Bounds on Be₂H⁷⁺ (isosceles triangle with apex angle 90°, R = 0.8 bohr) carried over from other molecules

Two electrons move in the continuum around fixed nuclei: Be(1) and H are each a distance R from Be(2), at an angle of 90°, where R = 0.8. In atomic units Ĥ = h₁ + h₂ + 1/r₁₂, with h = −∇²/2 − 4/r_Be(1) − 4/r_Be(2) − 1/r_H. Energies omit the nuclear repulsion, 4/0.8 + 16/0.8 + 4/1.131 ≈ 28.54. The point group is Cs, with Be(1) at (0.45, 0, 0), Be(2) at (−0.33, −0.16, 0) and H at (−0.49, 0.63, 0). How well do certified results for other charges and sizes bound the energy E of its lowest singlet and triplet, with no new integral?

Bounds are rounded outwards (lower ones down, upper ones up), with L/κ and its weighted sum rounded down and the cost of missing charge up. Percentages come from the printed numbers.

Let another molecule have the certified lower bound L, and fit on some of these centres when enlarged κ times. Scaling gives κT − ΣZ/r + 1/r₁₂ ≥ L/κ with its charges Z, where T is the kinetic energy. From a library of solved molecules of comparable charge and size, a linear program picks some, with weights w that use no more repulsion than Ĥ has (Σw ≤ 1), and leave a share t = 1 − Σwκ ≥ 0 of T. If charges totalling z are missing once w is rounded down, they and tT are bounded like a hydrogenic atom, which costs z²/t for singlets and 5z²/(8t) for triplets. Then E is at least Σ wL/κ less that cost. Each row names a molecule, its charges and the centres that it is put on, and κ is the first two centres' distance here over that in the molecule (rounded up if irrational).

singlets of diatomics | L | κ | Z at Be(1) | Z at Be(2) | Z at H | L/κ | w
Li₂⁴⁺ (3, 3) on Be(1), Be(2) | −13.512 | 0.8/1.25 = 0.64 | 3 | 3 | 0 | −21.113 | 0.266
Li₂⁴⁺ (3, 3) on Be(2), H | −13.512 | 0.8/1.25 = 0.64 | 0 | 3 | 3 | −21.113 | 0.166
Be₂⁶⁺ (4, 4) on Be(1), Be(2) | −26.344 | 0.8/0.8 = 1 | 4 | 4 | 0 | −26.344 | 0.13
Be₂⁶⁺ (4, 4) on Be(1), H | −20.757 | 1.131371/1.5 ≈ 0.75425 | 4 | 0 | 4 | −27.521 | 0.125
N₂¹²⁺ (7, 7) on Be(1), Be(2) | −79.698 | 0.8/0.5 = 1.6 | 7 | 7 | 0 | −49.812 | 0.311
weighted sum |  | 0.99836125 | 3.995 | 3.993 | 0.998 | −31.4772 | 0.998

With z = 0.005 + 0.007 + 0.002 and t = 0.00163875, E ≥ −31.4772 − 0.1197 = −31.5969.

singlets of up to three centres | L | κ | Z at Be(1) | Z at Be(2) | Z at H | L/κ | w
Be₂Li⁹⁺ (4, 4, 3) on Be(1), Be(2), H | −33.353 | 0.8/0.8 = 1 | 4 | 4 | 3 | −33.353 | 1/3
Be₂⁶⁺ (4, 4) on Be(1), Be(2) | −26.344 | 0.8/0.8 = 1 | 4 | 4 | 0 | −26.344 | 2/3
weighted sum |  | 1 | 4 | 4 | 1 | −28.6804 | 1

No charge is missing, so E ≥ −28.6804. From above, the library's best singlet trial function for this shape, that of Li₂H⁵⁺ (3, 3, 1) on Be(1), Be(2), H, with κ = 0.8, has T ≤ 8.027, 1/r₁₂ ≤ 1.373 and Σ1/r ≥ 3.846 at Be(1), 4.241 at Be(2) and 1.833 at H, so E ≤ 8.027/0.8² + (1.373 − 4·3.846 − 4·4.241 − 1.833)/0.8 ≤ −28.467.

triplets of diatomics | L | κ | Z at Be(1) | Z at Be(2) | Z at H | L/κ | w
Li₂⁴⁺ (3, 3) on Be(1), Be(2) | −12.860 | 0.8/1.25 = 0.64 | 3 | 3 | 0 | −20.094 | 0.562
CB⁹⁺ (6, 5) on Be(2), Be(1) | −46.157 | 0.8/0.6 = 4/3 | 5 | 6 | 0 | −34.618 | 0.165
N₂¹²⁺ (7, 7) on Be(1), Be(2) | −73.831 | 0.8/0.5 = 1.6 | 7 | 7 | 0 | −46.145 | 0.128
N₂¹²⁺ (7, 7) on Be(2), H | −73.831 | 0.8/0.5 = 1.6 | 0 | 7 | 7 | −46.145 | 0.059
N₂¹²⁺ (7, 7) on Be(1), H | −65.329 | 1.131371/0.8 ≈ 1.41422 | 7 | 0 | 7 | −46.195 | 0.083
weighted sum |  | 0.99626026 | 3.988 | 3.985 | 0.994 | −29.4681 | 0.997

With z = 0.012 + 0.015 + 0.006 and t = 0.00373974, E ≥ −29.4681 − 0.1820 = −29.6501.

triplets of up to three centres | L | κ | Z at Be(1) | Z at Be(2) | Z at H | L/κ | w
Be₂Li⁹⁺ (4, 4, 3) on Be(1), Be(2), H | −30.869 | 0.8/0.8 = 1 | 4 | 4 | 3 | −30.869 | 1/3
Be₂⁶⁺ (4, 4) on Be(1), Be(2) | −24.146 | 0.8/0.8 = 1 | 4 | 4 | 0 | −24.146 | 2/3
weighted sum |  | 1 | 4 | 4 | 1 | −26.3870 | 1

No charge is missing, so E ≥ −26.3870. From above, the library's best triplet trial function for this shape, that of Li₂H⁵⁺ (3, 3, 1) on Be(1), Be(2), H, with κ = 0.8, has T ≤ 10.484, 1/r₁₂ ≤ 0.942 and Σ1/r ≥ 4.162 at Be(1), 4.152 at Be(2) and 1.764 at H, so E ≤ 10.484/0.8² + (0.942 − 4·4.162 − 4·4.152 − 1.764)/0.8 ≤ −26.216.

Solving this system directly shows the losses. In brackets is each bound's distance from the direct upper bound, relative to the ionization energy (the ion's ground energy, from a separate trial function, less this level's upper bound: −15.240 + 28.550 = 13.310 for ¹A′, −15.240 + 26.298 = 11.058 for ³A′):

spin | direct enclosure | direct, without electron repulsion | carried lower bounds | carried upper bound
singlet | [−28.550658, −28.550452] | −30.506 (15%) | −31.5969 (23%), −28.6804 (0.98%) | −28.467 (0.63%)
triplet | [−26.2989105, −26.2988180] | −27.556 (11%) | −29.6501 (30%), −26.3870 (0.80%) | −26.216 (0.75%)

The carried bounds alone put the triplet at least 2.0800 above the singlet.